The order of levels in a quadratic-plus-quartic potential in two dimensions

(a) A particle in two dimensions has H = −∇² + V with V = r⁴/4 + 4r² (ħ²/2m = 1). Let E(n, ℓ) be the level with n radial nodes and angular momentum ℓ ≥ 0. Place E(1, 0) among the nodeless levels E(0, ℓ).
(b) As in (a), with V = r⁴/2 + 4r².
(c) As in (a), with V = 4r⁴ + 4r².

Bounds are rounded outwards (lower ones down, upper ones up). Percentages come from the rounded numbers as printed.

(a) Sector ℓ = 0. Here ∇²ψ = ψ″ + ψ′/r, with weight r. The harmonic potential V₀ = 121r²/25 has levels eₙ = (11/5)(4n + 2). Since
  V − V₀ + 441/625 = r⁴/4 − 21r²/25 + 441/625 = (1/4)(r² − 42/25)² ≥ 0
min–max gives E(1, 0) ≥ 66/5 − 441/625 = 7809/625.

Take φ = e^(−9r²/8) and the orthogonal χ = (r² − 4/9)φ. Matrix elements are taken as (g, Hh) = ∫(g′h′ + Vgh). Averaging over the normalized φ², ⟨rⁿ⁺²⟩/⟨rⁿ⟩ = 2(n + 2)/9, so ⟨r²⟩ = 4/9, ⟨r⁴⟩ = 32/81, ⟨r⁶⟩ = 128/243 and ⟨r⁸⟩ = 2048/2187. Then
  (φ, Hφ) = ⟨r⁴/4 + 145r²/16⟩ = 8/81 + 145/36 = 1337/324
  (φ, Hχ) = ⟨r⁶/4 + 1289r⁴/144 − 307r²/36⟩ = 32/243 + 2578/729 − 307/81 = −89/729
  (χ, Hχ) = ⟨r⁸/4 + 1273r⁶/144 − 2755r⁴/162 + 793r²/81⟩ = 512/2187 + 10184/2187 − 44080/6561 + 3172/729 = 16556/6561
  ‖χ‖² = ⟨r⁴ − 8r²/9 + 16/81⟩ = 32/81 − 32/81 + 16/81 = 16/81
The Ritz values solve (E − 1337/324)(E − 4139/324) = 7921/104976, so E(0, 0) ≤ 1369/162 − √((467/108)² + 7921/104976) < 4.118 and E(1, 0) ≤ 1369/162 + √((467/108)² + 7921/104976) < 12.784.

Sector ℓ = 1, where ψ = rf(r) times a harmonic and the weight is r³. The state f = e^(−ar²/2) has ⟨rⁿ⁺²⟩/⟨rⁿ⟩ = (n + 4)/(2a), and kinetic energy 2a. So ⟨H⟩ = 2a + 3/(2a²) + 8/a, which has a minimum near a = 2.17, and a = 2 gives E(0, 1) ≤ 4 + 3/8 + 4 = 67/8 = 8.375.

Sector ℓ = 3, where ψ = r³f(r) times a harmonic and the weight is r⁷. Here H ≥ inf U with U = V + div W − W² and div W = W′ + 7W/r. For W = 9r/4,
  div W = 18 and W² = 81r²/16
  U = r⁴/4 − 17r²/16 + 18
  U − 101/6 = r⁴/4 − 17r²/16 + 7/6 = (1/4)(r² − 17/8)² + 29/768 ≥ 0
so E(0, 3) ≥ 101/6 > 16.833.

So E(0, 1) < E(1, 0) < E(0, 3), with 12.494 ≤ E(1, 0) ≤ 12.784, a width of 3.3% of its numerical height above E(0, 0). These bounds don't place E(0, 2). Numerically (uncertified), E(1, 0) ≈ 12.7759, E(0, 0) ≈ 4.1173, E(0, 1) ≈ 8.3433, E(0, 2) ≈ 12.6708 and E(0, 3) ≈ 17.0937.

(b) Sector ℓ = 0. Here ∇²ψ = ψ″ + ψ′/r, with weight r. The harmonic potential V₀ = 49r²/9 has levels eₙ = (7/3)(4n + 2). Since
  V − V₀ + 169/162 = r⁴/2 − 13r²/9 + 169/162 = (1/2)(r² − 13/9)² ≥ 0
min–max gives E(1, 0) ≥ 14 − 169/162 = 2099/162.

Take φ = e^(−7r²/6) and the orthogonal χ = (r² − 3/7)φ. Averaging over the normalized φ², ⟨rⁿ⁺²⟩/⟨rⁿ⟩ = 3(n + 2)/14, so ⟨r²⟩ = 3/7, ⟨r⁴⟩ = 18/49, ⟨r⁶⟩ = 162/343 and ⟨r⁸⟩ = 1944/2401. Then
  (φ, Hφ) = ⟨r⁴/2 + 85r²/9⟩ = 9/49 + 85/21 = 622/147
  (φ, Hχ) = ⟨r⁶/2 + 1163r⁴/126 − 61r²/7⟩ = 81/343 + 1163/343 − 183/49 = −37/343
  (χ, Hχ) = ⟨r⁸/2 + 568r⁶/63 − 1699r⁴/98 + 477r²/49⟩ = 972/2401 + 10224/2401 − 15291/2401 + 1431/343 = 846/343
  ‖χ‖² = ⟨r⁴ − 6r²/7 + 9/49⟩ = 18/49 − 18/49 + 9/49 = 9/49
The Ritz values solve (E − 622/147)(E − 94/7) = 1369/21609, so E(0, 0) ≤ 1298/147 − √((676/147)² + 1369/21609) < 4.23 and E(1, 0) ≤ 1298/147 + √((676/147)² + 1369/21609) < 13.44.

Sector ℓ = 1, where ψ = rf(r) times a harmonic and the weight is r³. The state f = e^(−ar²/2) has ⟨rⁿ⁺²⟩/⟨rⁿ⟩ = (n + 4)/(2a), and kinetic energy 2a. So ⟨H⟩ = 2a + 3/a² + 8/a, which has a minimum near a = 2.30, and a = 5/2 gives E(0, 1) ≤ 5 + 12/25 + 16/5 = 217/25 = 8.68.

Sector ℓ = 3, where ψ = r³f(r) times a harmonic and the weight is r⁷. Here H ≥ inf U with U = V + div W − W² and div W = W′ + 7W/r. For W = 7r/3,
  div W = 56/3 and W² = 49r²/9
  U = r⁴/2 − 13r²/9 + 56/3
  U − 88/5 = r⁴/2 − 13r²/9 + 16/15 = (1/2)(r² − 13/9)² + 19/810 ≥ 0
so E(0, 3) ≥ 88/5 = 17.6.

So E(0, 1) < E(1, 0) < E(0, 3), with 12.95 ≤ E(1, 0) ≤ 13.44, a width of 5.3% of its numerical height above E(0, 0). These bounds don't place E(0, 2). Numerically (uncertified), E(1, 0) ≈ 13.418, E(0, 0) ≈ 4.223, E(0, 1) ≈ 8.640, E(0, 2) ≈ 13.232 and E(0, 3) ≈ 17.984.

(c) Sector ℓ = 0. Here ∇²ψ = ψ″ + ψ′/r, with weight r. The harmonic potential V₀ = 49r²/4 has levels eₙ = (7/2)(4n + 2). Since
  V − V₀ + 13/3 = 4r⁴ − 33r²/4 + 13/3 = 4(r² − 33/32)² + 61/768 ≥ 0
min–max gives E(1, 0) ≥ 21 − 13/3 = 50/3.

Take φ = e^(−7r²/4) and the orthogonal χ = (r² − 2/7)φ. Averaging over the normalized φ², ⟨rⁿ⁺²⟩/⟨rⁿ⟩ = (n + 2)/7, so ⟨r²⟩ = 2/7, ⟨r⁴⟩ = 8/49, ⟨r⁶⟩ = 48/343 and ⟨r⁸⟩ = 384/2401. Then
  (φ, Hφ) = ⟨4r⁴ + 65r²/4⟩ = 32/49 + 65/14 = 519/98
  (φ, Hχ) = ⟨4r⁶ + 423r⁴/28 − 163r²/14⟩ = 192/343 + 846/343 − 163/49 = −103/343
  (χ, Hχ) = ⟨4r⁸ + 391r⁶/28 − 1125r⁴/49 + 457r²/49⟩ = 1536/2401 + 4692/2401 − 9000/2401 + 914/343 = 74/49
  ‖χ‖² = ⟨r⁴ − 4r²/7 + 4/49⟩ = 8/49 − 8/49 + 4/49 = 4/49
The Ritz values solve (E − 519/98)(E − 37/2) = 10609/9604, so E(0, 0) ≤ 583/49 − √((647/98)² + 10609/9604) < 5.22 and E(1, 0) ≤ 583/49 + √((647/98)² + 10609/9604) < 18.59.

Sector ℓ = 1, where ψ = rf(r) times a harmonic and the weight is r³. The state f = e^(−ar²/2) has ⟨rⁿ⁺²⟩/⟨rⁿ⟩ = (n + 4)/(2a), and kinetic energy 2a. So ⟨H⟩ = 2a + 24/a² + 8/a, which has a minimum near a = 3.34, and a = 3 gives E(0, 1) ≤ 6 + 8/3 + 8/3 = 34/3 < 11.34.

Sector ℓ = 3, where ψ = r³f(r) times a harmonic and the weight is r⁷. Here H ≥ inf U with U = V + div W − W² and div W = W′ + 7W/r. For W = 7r/2,
  div W = 28 and W² = 49r²/4
  U = 4r⁴ − 33r²/4 + 28
  U − 71/3 = 4r⁴ − 33r²/4 + 13/3 = 4(r² − 33/32)² + 61/768 ≥ 0
so E(0, 3) ≥ 71/3 > 23.66.

So E(0, 1) < E(1, 0) < E(0, 3), with 16.66 ≤ E(1, 0) ≤ 18.59, a width of 15% of its numerical height above E(0, 0). These bounds don't place E(0, 2). Numerically (uncertified), E(1, 0) ≈ 18.474, E(0, 0) ≈ 5.197, E(0, 1) ≈ 11.180, E(0, 2) ≈ 17.772 and E(0, 3) ≈ 24.869.